An off-centre donor in a flat parabolic dot and a perpendicular magnetic field

The confinement has ω_x = 1 and ω_y = 1, and B = 4 lies along z. In effective atomic units and without spin, H = ½(p + A)² + ½(x − 1)² + ½y² − 1/r, with A = (−2y, 2x). Enclose E, the lowest level, in the 2D continuum.

Bounds, including intermediate ones, are rounded outwards (lower ones down, upper ones up). Gaps and percentages come from the printed numbers.

Expanded, H = H₀ − 1/r with H₀ = ½p² + 2.5r² − x + 2L_z + 0.5. Its normal modes have Ω⁴ − 18Ω² + 1 = 0, or Ω = 0.2361 and 4.236. So its spectrum starts at E₀ ≈ 2.236.

By the diamagnetic inequality, 0.45(p + A)² − 1/r ≥ −2/0.9. The rest of H is at least 0.374, so E ≥ −1.849. Giving 0.08p² to the attraction puts its level n = 1/2 at −2/0.16. Then H₀ − 0.08p² has Ω⁴ − 16.4Ω² + 0.04 = 0, or Ω = 0.04939 and 4.049; and a classical minimum of −1.6, so it's at least 0.449. Together, E ≥ −12.051. From above, the trial function e^(−λr) with n, m = 1/2, 0 has ⟨H⟩ = 0.5λ² − 2λ + 0.5 + 3.75/λ², and λ = 2.5 gives E ≤ −0.775.

To prove E ≥ ε, show that H − ε has no negative eigenvalue. For a share t of the kinetic energy, write H − ε = [t(p² + λ²)/2 − 1/r] + W. The bracket is diagonal in the Sturmians, which are Coulomb functions with the common exponent λ and ⟨1/r⟩ = 1. Its entries are tλn − 1, with n = radial nodes + |m| + ½, so only the first few are negative. If W ≥ 0, then W ≥ WP(PWP)⁻¹PW for any projector P (Aronszajn), and with P on a few Sturmians that leaves a finite matrix. For one function φ, with w = ⟨s, Wφ⟩ on each Sturmian s, the determinant changes sign, so that one negative eigenvalue is lifted, if ⟨φ, Wφ⟩ + Σw²/(tλn − 1) < 0. Sturmians left out of a table have w = 0.

Take t = 0.16, λ = 7 and ε = −3.5. Then H₀ − 0.08p² has Ω⁴ − 16.4Ω² + 0.04 = 0, or Ω = 0.049390 and 4.0494; and a classical minimum of −1.6, so it's at least 0.44939. That is at least ε + tλ²/2 = 0.42, so W ≥ 0. For the single Sturmian φ with n, m = 1/2, 0, which L_z annihilates,
  Wφ = [2.94/r − 20.5 + 2.5r² − x]φ.
The table has each operator's element between s and φ at λ = 1. By scaling, w is their sum with the weights −20.5/7 ≈ −2.9286, 2.5/7³ ≈ 0.0072886 and −1/7² ≈ −0.020408, plus 2.94 for s = φ.
s (n, m) | overlap | r² | x | w | tλn − 1 | w²/(tλn − 1)
1/2, 0 | 1/2 | 3/4 | 0 | 1.481 | −0.44 | −4.985
3/2, 0 | −1/2 | −9/4 | 0 | 1.448 | 0.68 | 3.083
3/2, 1 | 0 | 0 | 3√2/8 | −0.01082 | 0.68 | 1.7e-4
3/2, −1 | 0 | 0 | 3√2/8 | −0.01082 | 0.68 | 1.7e-4
5/2, 0 | 0 | 9/4 | 0 | 0.01640 | 1.8 | 1.5e-4
5/2, 1 | 0 | 0 | −√6/8 | 0.006249 | 1.8 | 2.2e-5
5/2, −1 | 0 | 0 | −√6/8 | 0.006249 | 1.8 | 2.2e-5
7/2, 0 | 0 | −3/4 | 0 | −0.005466 | 2.92 | 1.0e-5
The last column and ⟨φ, Wφ⟩ = 1.481 add up to −0.42 < 0. That lifts the bracket's only negative entry, so E ≥ −3.5.

A mixture φ = Σ c·s does better, at t = 0.13, λ = 6 and ε = −1.18. Then H₀ − 0.065p² has Ω⁴ − 16.7Ω² + 0.1225 = 0, or Ω = 0.085665 and 4.0857; and a classical minimum of −26/35, so it's at least 1.3428. That covers ε + tλ²/2 = 1.16. With ⟨X⟩ for ⟨s, Xφ⟩ at λ = 6,
  w = ⟨s, Wφ⟩ = 5.22·n·c − 16.32⟨1⟩ + 2.5⟨r²⟩ − ⟨x⟩, as L_z annihilates φ.
s (n, m) | c | ⟨1⟩ | ⟨r²⟩ | ⟨x⟩ | w | tλn − 1 | w²/(tλn − 1)
1/2, 0 | 10 | 1.16667 | 0.0868056 | 0 | 7.277 | −0.61 | −86.81
3/2, 0 | −4 | −2.000 | −0.3576 | 0 | 0.4260 | 0.17 | 1.068
3/2, 1 | 0 | 0 | 0 | 0.3683 | −0.3683 | 0.17 | 0.7979
3/2, −1 | 0 | 0 | 0 | 0.3683 | −0.3683 | 0.17 | 0.7979
5/2, 0 | 1 | 1.0833 | 0.58681 | 0 | −3.162 | 0.95 | 10.52
5/2, 1 | 0 | 0 | 0 | −0.4508 | 0.4508 | 0.95 | 0.21
5/2, −1 | 0 | 0 | 0 | −0.4508 | 0.4508 | 0.95 | 0.21
7/2, 0 | 0 | −0.2500 | −0.4826 | 0 | 2.874 | 1.73 | 4.774
7/2, 1 | 0 | 0 | 0 | 0.2285 | −0.2285 | 1.73 | 0.030
7/2, −1 | 0 | 0 | 0 | 0.2285 | −0.2285 | 1.73 | 0.030
9/2, 0 | 0 | 0 | 0.2014 | 0 | 0.5035 | 2.51 | 0.10
9/2, 1 | 0 | 0 | 0 | −0.04658 | 0.04658 | 2.51 | 8.6e-4
9/2, −1 | 0 | 0 | 0 | −0.04658 | 0.04658 | 2.51 | 8.6e-4
11/2, 0 | 0 | 0 | −0.03472 | 0 | −0.08680 | 3.29 | 0.0023
Here Σ cw = 67.90 and the last column sums to −68.27. Their total is negative, so E ≥ −1.18.

Now P takes all Sturmians with n ≤ N. The upper bound is Rayleigh–Ritz's in the same shells, with its own λ, and both are checked in interval arithmetic.
N | functions | λ | t | lower | upper | gap/binding | seconds, given λ
1/2 | 1 | 7 | 0.16 | −3.5 | −0.77 | 0.88 | 0.01
3/2 | 4 | 3.5 | 0.168 | −1.11 | −0.859 | 0.081 | 0.02
5/2 | 9 | 3 | 0.169 | −0.964 | −0.8742 | 0.029 | 0.02
9/2 | 25 | 6 | 0.12 | −0.8831 | −0.88121 | 6.1e-4 | 0.03
13/2 | 49 | 6 | 0.12 | −0.881522 | −0.8814485 | 2.4e-5 | 0.02
19/2 | 100 | 6 | 0.12 | −0.88145774 | −0.88145739 | 1.1e-7 | 0.03
With E₀ ≈ 2.236067977, the binding energy obeys 3.11752536 ≤ E₀ − E ≤ 3.11752572, and relative gaps use its lower end. The earlier lower bounds fall short of the best upper one by 31% (diamagnetic inequality), 358% (shared kinetic energy), 84% (one-function projection) and 9.6% (mixture).

Perturbation theory from −2 adds 1.4375 at first order, and −0.9705 (|m| = 0) and −21/256 (|m| = 1) at second order. Its total, −1.615, is below the best lower bound by 24% of the binding energy.

Keeping only the lowest angular momenta, at N = 13/2 and the same λ, with t searched afresh:
max abs(m) | its weight in ψ at N = 19/2 (uncertified) | lower | upper
0 | 0.98986 | −0.973 | −0.852
1 | 0.00996 | −0.88193 | −0.88093
2 | 1.7e-4 | −0.881530 | −0.881434
3 | 4.5e-6 | −0.881523 | −0.8814480
4 | 1.4e-7 | −0.881522 | −0.8814485

The best Ritz function's moments (uncertified), with the first trial's in brackets, are ⟨1/r⟩ ≈ 4.72 (5.00), ⟨x²⟩ ≈ 0.112 (0.120), ⟨y²⟩ ≈ 0.105 (0.120), ⟨x⟩ ≈ 0.0593 (0) and ⟨L_z⟩ ≈ −0.00787 (0).

Varying the offset, which leaves E₀ the same:
offset | binding at least | at most
0.1 | 3.5837 | 3.5838
0.6 | 3.4187 | 3.4188
1 | 3.1175 | 3.1176
1.3 | 2.7932 | 2.7933

The lowest level of H + gx is concave in g, and its slope is the mean ⟨x⟩. So the chords between lower bounds at ±g and E ≤ −0.88145739 enclose that mean.
g | lower at g | lower at −g | mean ≥ | ≤
0.3 | −0.86649262 | −0.90220879 | 0.049 | 0.070
0.03 | −0.87970794 | −0.88326524 | 0.0583 | 0.0603
0.003 | −0.88128017 | −0.88163589 | 0.05907 | 0.05950